Do 3pσ and 4fσ cross in PO²²⁺?

An electron in ℝ³ has H = −½Δ − 15/r_A − 8/r_B in atomic units, with A and B fixed R apart. In ξ = (r_A+r_B)/R and η = (r_B−r_A)/R, the level 3pσ has axial angular momentum m = 0, one node in ξ and one node in η, and 4fσ has m = 0, no node in ξ and 3 nodes in η (the names are those of the united atom). Are their energies E(R) ever equal?

Bounds are rounded outwards (lower ones down, upper ones up). The column "apart by at least" and the percentage come from the printed bounds.

3pσ starts from charge 23's 3p as −529/18 − (8464/27)R². 2sσ and 3pσ never cross, so at large R they end at −225/8 (n = 2 on A) and −25/2 (n = 3 on A), 3pσ with parabolic numbers n₁ = 1, n₂ = 1. There it is about −25/2 − 8/R.
4fσ starts from charge 23's 4f as −529/32 − (529/84)R². 1sσ, 2pσ, 3dσ and 4fσ never cross, so at large R they end at −225/2 (n = 1 on A), −32 (n = 1 on B), −225/8 (n = 2 on A) and −25/2 (n = 3 on A), 4fσ with parabolic numbers n₁ = 0, n₂ = 2. There it is about −25/2 − 8/R − 24/(5R²).
These series put 3pσ lower at small R and 4fσ lower at large R.

With E = −2p²/R², 2r_Ar_B(H−E) is the sum of X = −∂(ξ²−1)∂ + p²(ξ²−1) − 23Rξ on ξ > 1 and Y = −∂(1−η²)∂ + p²(1−η²) − 7Rη on |η| < 1. 3pσ pairs X's second eigenvalue α with Y's second β, and 4fσ the lowest with the fourth. As α + β grows with p and vanishes at the level, a level is above a trial energy exactly when its α + β > 0 there. On Laguerre and Legendre series, X and Y are diagonal plus a sum of squares. Dropping the squares beyond a cut gives exact floors under α and β, and zeroing the coefficients beyond it gives ceilings.
At R = 0.6 and p = 2, 3pσ has α ≤ −6.9 and β ≤ 5.2, so α + β ≤ −1.7; 4fσ has α ≥ −13.4 and β ≥ 14.1, so α + β ≥ 0.7. So 3pσ < −2(2/0.6)² < 4fσ.
At R = 1 and p = 3.3, 3pσ has α ≥ −9 and β ≥ 10, so α + β ≥ 1; 4fσ has α ≤ −19.4 and β ≤ 18.2, so α + β ≤ −1.2. So 4fσ < −2(3.3/1)² < 3pσ.
Hence they cross between 0.6 and 1. At 1, cuts at N Laguerre and L Legendre terms give:
N | L | 4fσ | 3pσ | apart by at least | time
3 | 5 | [−27.3, −22.8] | [−21.3, −20.3] | 1.5 | 5 ms
3 | 7 | [−24.40, −24.02] | [−20.50, −20.46] | 3.52 | 5 ms

Bisecting [0.6, 1], with cuts that enclose each level to 1/30 of their difference before rounding:
R | 3pσ | 4fσ | lower | N, L (each the larger of the two levels')
0.8 | [−22.53, −22.50] | [−22.96, −22.95] | 4fσ | 3, 8
0.7 | [−23.9, −23.7] | [−21.8, −21.6] | 3pσ | 3, 7
0.75 | [−23.14, −23.12] | [−22.38, −22.36] | 3pσ | 3, 8
0.78 | [−22.755, −22.754] | [−22.734, −22.733] | 3pσ | 4, 9
0.79 | [−22.64, −22.63] | [−22.86, −22.84] | 4fσ | 4, 8
0.785 | [−22.696, −22.692] | [−22.791, −22.789] | 4fσ | 4, 9
0.782 | [−22.730, −22.729] | [−22.757, −22.755] | 4fσ | 4, 9
A crossing lies in [0.78, 0.782], a range of 0.26%. The product RE falls as R grows, by the virial theorem, so the energy there is between 0.782×(−22.73)/0.78 ≥ −22.789 and 0.78×(−22.754)/0.782 ≤ −22.695, using long cuts for 3pσ's floor at 0.782 and its ceiling at 0.78.

There, uncertified, 3pσ has kinetic energy 13.2, ⟨ξ⟩ = 1.62 and ⟨η⟩ = −0.21 in its eigenfunctions of X and Y, and 4fσ has 31.6, 1.34 and −0.10, so the slopes differ by 18.4/0.780 ≈ 24. Both have m = 0, yet the non-crossing rule fails, because α is a further conserved quantity: about −7.33 for 3pσ and −15.8 for 4fσ.

Since RE falls, on a stretch [x, y] the difference 3pσ − 4fσ is at least (y × 3pσ's floor at y − x × 4fσ's ceiling at x)/y:
on [1.58, 2], (1.58×21.2 − 2×16.5)/2 ≥ 0.248;
on [1.31, 1.58], (1.31×23 − 1.58×17.5)/1.58 ≥ 1.56;
on [1.13, 1.31], (1.13×23.8 − 1.31×18.5)/1.31 ≥ 2.02;
on [1, 1.13], (1×24 − 1.13×19.5)/1.13 ≥ 1.73.
That excludes a crossing from 1 to 2.